Casimir inequalities for the spin-½ Heisenberg chain of linked pentagons

Each cell n ∈ ℤ has spins aₙ, bₙ, cₙ, dₙ and fₙ of length ½ (ħ = 1), and

H = Σₙ [aₙ·bₙ + bₙ·dₙ + dₙ·fₙ + aₙ·cₙ + cₙ·fₙ + fₙ·aₙ₊₁].

Bound the ground-state energy per cell, e, in exact rationals by adding angular momenta.

Bounds and percentage ranges are rounded outwards (lower ends down, upper ends up). The gap and percentages come from the printed bounds.

Averaged over n, let x = ⟨aₙ·bₙ + dₙ·fₙ⟩/2, y = ⟨bₙ·dₙ⟩, z = ⟨aₙ·cₙ + cₙ·fₙ⟩/2 and u = ⟨fₙ·aₙ₊₁⟩, so that e = 2x + y + 2z + u. A block here is two groups of spins, with one coupling inside each and one between them. The pairs in a group of total length A add up to [A(A + 1) − Σs(s + 1)]/2, and groups of lengths A ≥ B have a scalar product in [−B(A + 1), AB]. A block's lowest level, averaged over its images under the lattice's symmetries, is a linear inequality on the means, and a linear program combines these.

Single bonds give x ≥ −3/4, y ≥ −3/4, z ≥ −3/4 and u ≥ −3/4, so e ≥ −3/2 − 3/4 − 3/2 − 3/4 = −9/2 = −4.5.

Blocks of three spins:
- b₁·(a₁ + d₁) ≥ −½×(1 + 1), so x + y ≥ −1 (the last optimum had −3/2).
- a₁·(b₁ + c₁) ≥ −½×(1 + 1), so x + z ≥ −1 (was −3/2).
- f₁·(c₁ + a₂) ≥ −½×(1 + 1), so z + u ≥ −1 (was −3/2).
Then e = (x + y) + (x + z) + (z + u) ≥ −1 − 1 − 1 = −3. An optimal point is x = −1/2, y = −1/2, z = −1/2, u = −1/2.

Blocks of up to four spins:
- f₁·(c₁ + d₁ + a₂) ≥ −½×(3/2 + 1), so x + z + u ≥ −5/4 (was −3/2).
- c₁·(a₁ + f₁) ≥ −½×(1 + 1), so z ≥ −1/2.
Then e = (x + y) + (x + z + u) + z ≥ −1 − 5/4 − 1/2 = −11/4 = −2.75. An optimal point is x = −1/4, y = −3/4, z = −1/2, u = −1/2. Such blocks of five or six gain nothing in x, y, z and u alone.

Bring in the uncoupled p = ⟨bₙ·cₙ + cₙ·dₙ⟩/2 and q = ⟨aₙ·dₙ + bₙ·fₙ⟩/2, which must cancel in the end:
- With a₁ + c₁ + d₁ of length ½ or 3/2, 3 b₁·(a₁ + c₁ + d₁) + a₁·c₁ + a₁·d₁ + c₁·d₁ is at least −9/4 − 3/4 = −3 or −15/4 + 3/4 = −3, so 3x + 3y + z + 4p + q ≥ −3.
- With b₁ + c₁ + d₁ of length ½ or 3/2, (a₁ + f₁)·(b₁ + c₁ + d₁) + b₁·c₁ + b₁·d₁ + c₁·d₁ is at least −1 − 3/4 = −7/4 or −5/2 + 3/4 = −7/4, so 2x + y + 2z + 2p + 2q ≥ −7/4.
- (a₁ + b₁ + d₁)² ≥ 3/4 (spin ½ or more) puts its three pairs' sum at or above (3/4 − 3×3/4)/2, so x + y + q ≥ −3/4.
- With a₁ + c₁ of length 0 or 1, −2 d₁·(a₁ + c₁) + a₁·c₁ is at least 0 − 3/4 = −3/4 or −1 + 1/4 = −3/4, so z − 2p − 2q ≥ −3/4.
Then e = (2/15)(3x + 3y + z + 4p + q) + (1/5)(2x + y + 2z + 2p + 2q) + (2/5)(x + y + q) + (4/5)(x + z + u) + (1/5)(z + u) + (7/15)(z − 2p − 2q) ≥ −2/5 − 7/20 − 3/10 − 1 − 1/5 − 7/20 = −13/5 = −2.6. An optimal point is x = −1/4, y = −13/20, z = −9/20, u = −11/20, p = 0, q = 3/20.

Bring in the uncoupled r = ⟨dₙ·aₙ₊₁ + fₙ·bₙ₊₁⟩/2 and t = ⟨cₙ·aₙ₊₁ + fₙ·cₙ₊₁⟩/2, which must cancel in the end:
- With c₁ + d₁ + a₂ of length ½ or 3/2, 3 f₁·(c₁ + d₁ + a₂) + c₁·d₁ + c₁·a₂ + d₁·a₂ is at least −9/4 − 3/4 = −3 or −15/4 + 3/4 = −3, so 3x + 3z + 3u + p + r + t ≥ −3.
- With c₁ + d₁ of length 0 or 1, −2 a₂·(c₁ + d₁) + c₁·d₁ is at least 0 − 3/4 = −3/4 or −1 + 1/4 = −3/4, so p − 2r − 2t ≥ −3/4.
Then e = (1/12)(3x + 3y + z + 4p + q) + (3/4)(x + y + q) + (1/3)(3x + 3z + 3u + p + r + t) + (1/2)z + (5/12)(z − 2p − 2q) + (1/6)(p − 2r − 2t) ≥ −1/4 − 9/16 − 1 − 1/4 − 5/16 − 1/8 = −5/2 = −2.5. An optimal point is x = −1/8, y = −3/4, z = −1/2, u = −1/2, p = 0, q = 1/8, r = 1/8, t = 1/4.

All two-group blocks of up to six among seven consecutive spins (ordered a₁, b₁, c₁, d₁, f₁, a₂, …), with 18 unknowns, give e ≥ −99/40 = −2.475 from 11 inequalities, a separate certificate that is not printed. The uncoupled p, q, r and t were picked with hindsight, by trying subsets of the means in this program's certificate.

From above, take products of blocks in which two groups at full length are coupled to their least total spin. The projection theorem gives the moments, and a bond between blocks has their product. Periods of 1 and 2 cells were searched.
- Single spins, repeated every cell: point a₁, d₁ up and b₁, c₁, f₁ down. Then x = −1/4, y = −1/4, z = (−1/4 + 1/4)/2 = 0 and u = −1/4, so e ≤ −1.
- Pairs, repeated every two cells: couple a₁ with c₁ to a singlet, so that ⟨a₁·c₁⟩ = −3/4; likewise b₁ with d₁; likewise f₁ with a₂; likewise b₂ with d₂; likewise c₂ with f₂. Then x = 0, y = −3/4, z = (−2×3/4 + 2×0)/4 = −3/8 and u = (−3/4 + 0)/2 = −3/8, so e ≤ −15/8 = −1.875.
- Up to five spins: nothing lower was found.

Numerically, locally translation-invariant density matrices on 11 spins certify e ≥ −2.236 (0.8 s for the best cluster tried), and a matrix-product state of bond dimension 32 certifies e ≤ −2.208 (2 s). The gap between the rational bounds −99/40 (from all two-group blocks) and −15/8 is 0.600, about 27% of |e| ≈ 2.208. By the numerical bounds, the rational lower bound's own error is 39 to 45% of that gap.

The matrix-product state has x = −0.147, y = −0.682, z = −0.397, u = −0.439, p = −0.010, q = 0.113, r = 0.082 and t = 0.165 (uncertified). Its excess over −5/2 is the sum of each inequality's slack times its multiplier:

inequality | slack | multiplier | product
3x + 3y + z + 4p + q ≥ −3 | 0.189 | 1/12 | 0.016
x + y + q ≥ −3/4 | 0.034 | 3/4 | 0.026
3x + 3z + 3u + p + r + t ≥ −3 | 0.288 | 1/3 | 0.096
z ≥ −1/2 | 0.103 | 1/2 | 0.052
z − 2p − 2q ≥ −3/4 | 0.147 | 5/12 | 0.061
p − 2r − 2t ≥ −3/4 | 0.246 | 1/6 | 0.041

These products, from the rounded means, add up to 0.292.

With coupling J on the u bonds, e = 2x + y + 2z + Ju. Leaving out the uncoupled pairs, the inequalities above give:

J | optimal x, y, z, u | e ≥
0 to 1 | −1/2, −1/2, −1/2, −1/4 | −5/2 − (1/4)J
1 to 2 | −1/4, −3/4, −1/2, −1/2 | −9/4 − (1/2)J
2 to 4 | −1/4, −3/4, −1/4, −3/4 | −7/4 − (3/4)J